The Neumann gap of a polyomino of 19 squares

· · · A · · · ·
· · · B · · · ·
· · · C · D E ·
F G H I J K L M
· N O · P Q · ·
· · R · S · · ·

With ∂ψ/∂n = 0 on the boundary of these 19 unit squares, the continuum −∇² has λ₁ = 0. Bound λ₂. How good are the upper bounds from its area and moments?

Bounds are rounded outwards (lower ones down, upper ones up). Widths and ratios come from the printed bounds.

Let m be the mean of ψ on a square. Over adjacent pairs, Σ(m − m′)² ≤ ∫|∇ψ|², and the variance within the squares is at most ∫|∇ψ|²/π². Adding the variances between and within them gives 1/λ₂ ≤ 1/a + 1/π², where a is the gap of the squares' graph Laplacian.

Dropping EL, NO and PQ leaves a tree. Join every pair of squares by its path. By Cauchy–Schwarz, 19/a is at most the largest total length of the paths through one link.

link | smaller side | sizes | each side's summed distances to it | total length
IJ | DEJKLMPQS | 9, 10 | 16, 20 | 9×10 + 10×16 + 9×20 = 430
HI | FGHNOR | 6, 13 | 8, 31 | 6×13 + 13×8 + 6×31 = 368
JK | DEKLMQ | 6, 13 | 7, 33 | 6×13 + 13×7 + 6×33 = 367
GH | FGN | 3, 16 | 2, 47 | 3×16 + 16×2 + 3×47 = 221
CI | ABC | 3, 16 | 3, 39 | 3×16 + 16×3 + 3×39 = 213
BC | AB | 2, 17 | 1, 55 | 2×17 + 17×1 + 2×55 = 161
DK | DE | 2, 17 | 1, 50 | 2×17 + 17×1 + 2×50 = 151
KL | LM | 2, 17 | 1, 50 | 2×17 + 17×1 + 2×50 = 151
HO | OR | 2, 17 | 1, 49 | 2×17 + 17×1 + 2×49 = 149
JP | PS | 2, 17 | 1, 43 | 2×17 + 17×1 + 2×43 = 137
AB | A | 1, 18 | 0, 72 | 18 + 72 = 90
DE | E | 1, 18 | 0, 67 | 18 + 67 = 85
LM | M | 1, 18 | 0, 67 | 18 + 67 = 85
OR | R | 1, 18 | 0, 66 | 18 + 66 = 84
FG | F | 1, 18 | 0, 64 | 18 + 64 = 82
GN | N | 1, 18 | 0, 64 | 18 + 64 = 82
PS | S | 1, 18 | 0, 60 | 18 + 60 = 78
KQ | Q | 1, 18 | 0, 52 | 18 + 52 = 70

So a ≥ 19/430 and λ₂ ≥ 0.0439. The full Laplacian has the diagonal (1, 2, 2, 2, 2, 1, 3, 3, 3, 3, 4, 3, 1, 2, 3, 3, 2, 1, 1). With 0.088 taken off it, the pivots are 0.912, 0.816, 0.686, 1.91, 1.39, 0.912, 1.82, 2.36, 1.03, 1.94, 2.68, 1.48, 0.238, 1.14, 0.452, 1.42, −2.34, 0.457, 0.00042. Only Q's is negative, so a > 0.088 and λ₂ ≥ 0.0872. From above, try a bilinear ψ with these corner values:

  ·   ·   ·   9   9   ·   ·   ·   ·
  ·   ·   ·   9   9   ·   ·   ·   ·
  ·   ·   ·   7   8 −19 −20 −21   ·
 24  23  18   8   1 −15 −20 −22 −24
 24  22  19  13  −6 −13 −18 −23 −24
  ·  22  21  21 −13 −14 −15   ·   ·
  ·   ·  22  22 −14 −14   ·   ·   ·

Summed from A to S, ∫|∇ψ|² = (0 + 16 + 172 + 94 + 16 + 16 + 100 + 454 + 1164 + 912 + 174 + 84 + 16 + 34 + 240 + 228 + 76 + 6 + 4)/6 = 1903/3, ∫ψ² = (2916 + 2458 + 1366 + 12364 + 15508 + 19468 + 15178 + 7792 + 1122 + 2886 + 9888 + 15540 + 19468 + 15892 + 12432 + 4866 + 8134 + 16644 + 6808)/36 = 95365/18 and ∫ψ = −7/4. Without its mean, ψ gives λ₂ ≤ 0.120. On triangles of diameter h, Crouzeix–Raviart elements with Liu's correction, and conforming linear ones, give these lower and upper bounds:

h | edges | lower | upper | width/upper | time
1 | 131 | 0.092 | 0.125 | 26% | 7 ms
1/2 | 490 | 0.102 | 0.115 | 11% | 10 ms
1/4 | 1892 | 0.1058 | 0.1111 | 4.8% | 30 ms
1/8 | 7432 | 0.1074 | 0.1096 | 2.0% | 0.2 s (also bounding λ₃ to λ₆)

From the picture's lower left corner, the centroid is (151/38, 5/2), the variances of x and y are 15121/4332 and 355/228, and their covariance is 5/19. So 4x + y, less its mean, gives λ₂ ≤ 0.286, which is 2.6 times the table's 0.1096. The disc of equal area (Szegő–Weinberger) gives 1.8412²π/19 ≤ 0.561, or 5.1 times.